Free energy of the repulsive lattice gas on the stacked honeycomb lattice

The infinite stacked honeycomb lattice has sites A and B in each cell (x,y,z). The bonds are A–A(0,0,1), A–B, A–B(−1,0,0), A–B(0,−1,0), B–B(0,0,1) and their translates, where a bare letter means cell 0. Each site holds n = 0 or 1 particles. The Boltzmann weight has a factor (3/5)^(nᵢnⱼ) for each bond. Z sums these weights on a box of N sites with free boundaries. Bound p = lim (ln Z)/N, which is −βf per site.

Bounds are rounded outwards (lower ones down, upper ones up). Gaps and percentages come from the printed numbers.

Give the states 0, 1 independent probabilities (9/13, 4/13) on every site. By Gibbs–Bogoliubov, p is at least any state's entropy plus its mean log weight, here 0.61724 + (40/169) ln(3/5), so p ≥ 0.4963.

Order the sites by z, then y, then x, then letter, and write the weight as a product of one factor W per site, which depends on that site and on a few earlier ones, its shield. Summing over the last site turns its W into a number R(shield), and so on backwards, so each site multiplies Z by between min R and max R. Moving a positive factor from some sites in one W to their translates in another leaves p unchanged, and can make R more even. Each site is numbered 0, and its shield 1, 2, … is the first k of its list, but always includes those before the semicolon, with which it interacts.
A: B(−1,0,0), B(0,−1,0), A(0,0,−1); B(0,0,−1), B(1,−1,0), A(0,1,−1), A(1,0,−1), A(1,−1,0), B(−1,1,−1), B(0,1,−1), A(−1,0,0), A(0,−1,0), B(1,0,−1)
B: A, B(0,0,−1); B(1,−1,0), A(0,1,−1), A(1,0,−1), B(0,1,−1), B(1,0,−1), B(−1,1,−1), B(−1,0,0), A(1,1,−1), B(2,−1,0), A(0,2,−1), B(0,−1,0)

With nothing moved, only the sites that interact with site 0 matter.
A: W = (3/5)^(n₀n₁ + n₀n₂ + n₀n₃), so R(000) = 2, R(001) = R(010) = R(100) = 1 + 3/5 = 8/5, R(011) = R(101) = R(110) = 1 + 9/25 = 34/25, R(111) = 1 + 27/125 = 152/125.
B: W = (3/5)^(n₀n₁ + n₀n₂), so R(00) = 2, R(01) = R(10) = 1 + 3/5 = 8/5, R(11) = 1 + 9/25 = 34/25.
Hence 152/125 × 34/25 ≤ e^(2p) ≤ 2 × 2, and 0.251 ≤ p ≤ 0.694.

At k = 2, move factors from 3 of A to 0 of A; 1 of A to 0 of B; 2 of A to 0 of B; 1 of B to 0 of A and 2 of B to 0 of B.
A: W = (3/5)^(n₀n₁ + n₀n₂ + n₀n₃) · (27/31)^(n₀ − n₁ − n₂ − n₃) · (19/22)^n₀, so R(000) = 1 + 0.752 = 1.752, R(001) = R(010) = R(100) = 1.148 + 0.518 = 1.666, R(011) = R(101) = R(110) = 1.318 + 0.357 = 1.675, R(111) = 1.5135 + 0.2459 ≈ 1.759.
B: W = (3/5)^(n₀n₁ + n₀n₂) · (27/31)^(2n₀) · (22/19)^(−n₀ + n₁ + n₂), so R(00) = 1 + 0.655 = 1.655, R(01) = R(10) = 1.158 + 0.455 = 1.613, R(11) = 1.341 + 0.316 = 1.657.
Hence, rounding outwards, 1.666 × 1.613 ≤ e^(2p) ≤ 1.760 × 1.657, and 0.494 ≤ p ≤ 0.536.

Next, arbitrary moved factors are optimized for each side separately, the lower one by a local search. The upper bound is then the Markov entropy decomposition, which replaces the entropy per site by that of a site given its shield. Gaps are relative to Δ = p − 0.3739, the gain over uniformly random states, which is 0.137 at the midpoint of the best bounds.
k | shield states | p ≥ | p ≤ | gap/Δ | time
2 | 12 | 0.500 | 0.534 | 25% | 0.1 s
3 | 16 | 0.502 | 0.524 | 16% | 0.1 s
4 | 32 | 0.506 | 0.518 | 8.8% | 0.1 s
5 | 64 | 0.5090 | 0.5130 | 2.9% | 0.2 s
7 | 256 | 0.5105 | 0.5121 | 1.2% | 0.2 s
9 | 1,024 | 0.51106 | 0.51175 | 0.50% | 0.8 s
11 | 4,096 | 0.51112 | 0.51174 | 0.45% | 4 s
13 | 16,384 | 0.51121 | 0.51154 | 0.24% | 42 s

Adding B(1,−1,0) for A and A(1,0,−1) for B at k = 5 divides the gap by 3.0, while adding B(1,−1,0) for B at k = 3 removes 35% of it. The Bethe approximation, 0.51115, lies 0.044% of Δ below the best lower bound. At k = 7, the upper bound is 0.694 with nothing moved, 0.5333 with one-site factors, 0.5125 with pairs and 0.5121 with triples, as with all factors.

The local distribution that attains the k = 13 upper bound has, uncertified, ⟨nᵢnⱼ⟩ = 0.078 and ⟨nᵢ⟩ = 0.319, against 0.095 and 0.308 in the product state. With an added weight w^(nᵢ) for each site, the bounds on p are these.
w | product state ≥ | k = 7 ≥ | k = 7 ≤
4/5 | 0.430 | 0.4429 | 0.4441
7/8 | 0.455 | 0.4692 | 0.4706
10/11 | 0.467 | 0.4808 | 0.4823
1 | 0.496 | 0.5105 | 0.5121
11/10 | 0.526 | 0.5415 | 0.5432
8/7 | 0.539 | 0.5542 | 0.5560
5/4 | 0.568 | 0.5849 | 0.5869